A particle in a wavy disc with the harmonics 1, 2 and 4

A hard wall follows (0.8ρ cos t, ρ sin t), with ρ = 1 + 0.4 cos t − 0.1 cos 2t + 0.05 cos 4t. Bound the lowest eigenvalue λ of the continuum −∇² inside.

Bounds, including those on the sums u and v, are rounded outwards (lower ones down, upper ones up). Percentages come from the printed bounds.

The area is 0.869π, so Faber–Krahn gives λ ≥ 6.654. In polar coordinates, these two sums solve −∇²ψ = k²ψ exactly, for k = 2.68 and 2.75:

u = J₀(2.68r) + 1.2 J₁(2.68r) cos θ − 0.55 J₂(2.68r) cos 2θ + 0.38 J₄(2.68r) cos 4θ
v = J₀(2.75r) + 1.3 J₁(2.75r) cos θ − 0.53 J₂(2.75r) cos 2θ + 0.02 J₃(2.75r) cos 3θ + 0.29 J₄(2.75r) cos 4θ

Along the part of the wall that symmetry doesn't repeat, with each term rounded to three decimals and left out if that gives zero:

t | r, θ | u on the wall | v on the wall
0° | 1.080, 0.0° | −0.222 + 0.453 − 0.266 + 0.045 = 0.010 | −0.250 + 0.455 − 0.257 + 0.006 + 0.037 = −0.009
15° | 1.080, 18.5° | −0.222 + 0.430 − 0.212 + 0.012 = 0.008 | −0.249 + 0.432 − 0.205 + 0.003 + 0.010 = −0.009
30° | 1.086, 35.8° | −0.229 + 0.361 − 0.084 − 0.037 = 0.011 | −0.256 + 0.362 − 0.081 − 0.002 − 0.030 = −0.007
45° | 1.116, 51.3° | −0.257 + 0.256 + 0.059 − 0.045 = 0.013 | −0.283 + 0.254 + 0.057 − 0.006 − 0.037 = −0.015
60° | 1.169, 65.2° | −0.301 + 0.145 + 0.173 − 0.009 = 0.008 | −0.324 + 0.139 + 0.166 − 0.007 − 0.007 = −0.033
75° | 1.200, 77.9° | −0.325 + 0.064 + 0.242 + 0.041 = 0.022 | −0.345 + 0.060 + 0.231 − 0.004 + 0.034 = −0.024
90° | 1.150, 90.0° | −0.287 + 0.268 + 0.054 = 0.035 | −0.310 + 0.257 + 0.045 = −0.008
105° | 0.996, 102.1° | −0.129 − 0.113 + 0.234 + 0.023 = 0.015 | −0.159 − 0.117 + 0.229 + 0.003 + 0.019 = −0.025
120° | 0.787, 114.8° | 0.161 − 0.285 + 0.134 − 0.002 = 0.008 | 0.130 − 0.306 + 0.133 + 0.003 − 0.002 = −0.042
135° | 0.604, 128.7° | 0.445 − 0.429 + 0.032 − 0.005 = 0.043 | 0.420 − 0.467 + 0.032 + 0.001 − 0.005 = −0.019
150° | 0.494, 144.2° | 0.607 − 0.513 − 0.033 − 0.002 = 0.059 | 0.589 − 0.563 − 0.033 − 0.002 = −0.009
165° | 0.450, 161.5° | 0.668 − 0.569 − 0.071 + 0.001 = 0.029 | 0.652 − 0.626 − 0.071 = −0.045
180° | 0.440, 180.0° | 0.681 − 0.591 − 0.085 + 0.002 = 0.007 | 0.666 − 0.651 − 0.086 − 0.001 + 0.002 = −0.070

A fine grid with a bound on the second derivative proves u ≥ 0.0047 and v ≤ −0.0064 on the whole wall. As v(0) = 1, a nodal domain of v lies inside, so λ ≤ 2.75² = 7.5625. If u were negative somewhere inside, that nodal domain would have the level 2.68², and so by Faber–Krahn an area of at least 0.8051π. For r ≤ 0.3, |Jₘ(x)| ≤ (x/2)ᵐ/m! gives u ≥ J₀(0.804) − 0.528 > 0. The remaining area 0.779π is too small. So u is positive, and by Barta λ ≥ 2.68² = 7.1824. Linear programs for the coefficients, which must leave a margin for the gaps in the grid, give:

highest order | lower | upper | gap/upper | time
0 | 4.01 | none found | – | 0.2 s
1 | 4.37 | 8.76 | 50% | 0.5 s
2 | 7.00 | 7.76 | 9.8% | 0.4 s
4 | 7.24 | 7.50 | 3.5% | 0.7 s
7 | 7.28 | 7.45 | 2.3% | 0.9 s
11 | 7.324 | 7.418 | 1.3% | 1.1 s
17 | 7.340 | 7.403 | 0.85% | 1.9 s

The best lower bound, 7.340, beats Faber–Krahn by 10%.